Free energy of a spin-1 Heisenberg cluster of seven sites

Quantum spins a, b, c, d, e, f, g of size 1 have H = ΣJ S·S′ = a·b + b·g + c·d + c·g − 2 (a·f + b·c + d·e + e·f). With ħ and Boltzmann's constant 1, bound F = −T ln Z at T = 4.

Bounds are rounded outwards (lower ones down, upper ones up), and the gaps between them come from the printed numbers.

There are 3⁷ = 2187 states. With X = S(S + 1) = 2, the means mₙ of Hⁿ over them are m₁ = 0, m₂ = ΣJ²XX′/3 = (4×2² + 4×4×2²)/3 = 80/3 and, with one triangle, bcg, m₃ = (2/3)ΣΠ(JX) − ΣJ³XX′/6 = (2/3)(−16) − (−112)/6 = 8. Exact integer traces give the next ones as 16624/9, 44480/27, 5072552/27, 25745048/81.

Adding angular momenta, b·(a + g) ≥ −3, −2 f·(a + e) ≥ −4, −2 b·c ≥ −2, c·(d + g) ≥ −3 and −2 d·e ≥ −2, so H ≥ −14. Likewise b·(a + g) ≤ 2, −2 f·(a + e) ≤ 6, −2 b·c ≤ 4, c·(d + g) ≤ 2 and −2 d·e ≤ 4, so H ≤ 18.

Z/2187 is the mean over the spectrum of φ(x) = exp(−(1/4)x), whose derivatives alternate in sign. A Gauss, Radau or Lobatto rule replaces the spectrum by a few weighted nodes with the same first K moments. It fixes none, one or both of those two ends as nodes, and the others are the roots of an orthogonal polynomial. By Hermite's remainder it overestimates Z if it has a node at −14, and otherwise underestimates it.
K = 2: Radau gives (20/167) φ(−14) + (147/167) φ(40/21) ≈ 3.966 + 0.547, so F ≥ −36.789.
   Radau gives (243/263) φ(−40/27) + (20/263) φ(18) ≈ 1.338 + 0.001, so F ≤ −31.928.
K = 3: Lobatto gives 0.07478 φ(−14) + 0.8887 φ(74/169) + 0.03654 φ(18) ≈ 2.476 + 0.797 + 0.0004, so F ≥ −35.505.
   Gauss, from the roots of 30x² − 9x − 800, gives 0.51452 φ((9 − √96081)/60) + 0.4855 φ((9 + √96081)/60) ≈ 1.8031 + 0.1285, so F ≤ −33.394.
K = 4: Radau, from the roots of 7809x² − 29124x − 157228, gives 0.0286412 φ(−14) + 0.630805 φ(−2.99440) + 0.34055 φ(6.7239) ≈ 0.94847 + 1.33355 + 0.06341, so F ≥ −34.172.
   Radau, from the roots of 13137x² + 30492x − 299308, gives 0.3983 φ(−6.073) + 0.5904 φ(3.752) + 0.01132 φ(18) ≈ 1.818 + 0.231 + 0.0001, so F ≤ −33.630.
K = 5: Lobatto, from the roots of 346623x² − 399928x − 7369916, gives 0.019653 φ(−14) + 0.5295 φ(−4.070) + 0.4450 φ(5.224) + 0.005862 φ(18) ≈ 0.6508 + 1.4647 + 0.1206 + 0.0001, so F ≥ −33.981.
   Gauss, from the roots of x³ − 0.776236x² − 69.0338x + 12.6996, gives 0.20682 φ(−8.0242) + 0.61366 φ(0.18367) + 0.1795 φ(8.617) ≈ 1.5375 + 0.5861 + 0.0208, so F ≤ −33.812.
K = 6: Radau, from the roots of x³ − 5.5023x² − 51.408x + 107.85, gives 0.01031 φ(−14) + 0.32981 φ(−6.0180) + 0.5440 φ(1.854) + 0.1159 φ(9.666) ≈ 0.3414 + 1.4848 + 0.3422 + 0.0103, so F ≥ −33.877.
   Radau, from the roots of x³ + 2.72697x² − 60.9026x − 67.1159, gives 0.150756 φ(−8.78807) + 0.5801 φ(−1.071) + 0.2667 φ(7.132) + 0.002450 φ(18) ≈ 1.3565 + 0.7582 + 0.0448 + 3×10⁻⁵, so F ≤ −33.840.

Twenty traces took 4 s. Gaps are relative to −T ln 2187 − F, which is 3.10 at the last row's midpoint, and K = 11 is skipped.
K | F ≥ | F ≤ | gap
6 | −33.877 | −33.840 | 1.2%
7 | −33.8636 | −33.8551 | 0.27%
8 | −33.8585 | −33.8570 | 0.048%
9 | −33.85798 | −33.85769 | 0.0094%
10 | −33.857808 | −33.857765 | 0.0014%
12 | −33.85778968 | −33.85778884 | 2.7×10⁻⁵%
For the lower bound at K = 6, the bond-by-bond floor −16 gives −33.886, and the floor −13.27 from a certified diagonalization gives −33.873.

The susceptibility has χT = tr M²e^(−H/T)/Z, with M = ΣSᶻ. The same rules bound that trace, on the spectrum weighted by M², and it is divided by the opposite bound on Z. The mean of M² over all states is ΣX/3 = 14/3, that of M²H is (2/9)ΣJXX′ = −32/9, and higher powers of H give 3088/27, −544/3, 64448/9, −3502864/243. With K = 12:
T | F ≥ | F ≤ | χT ≥ | χT ≤
16 | −123.870 | −123.869 | 4.866 | 4.867
8 | −63.147 | −63.146 | 5.015 | 5.016
4 | −33.858 | −33.857 | 5.145 | 5.146
2 | −20.817 | −20.815 | 4.987 | 4.992
1 | −15.94 | −15.85 | 4.21 | 4.89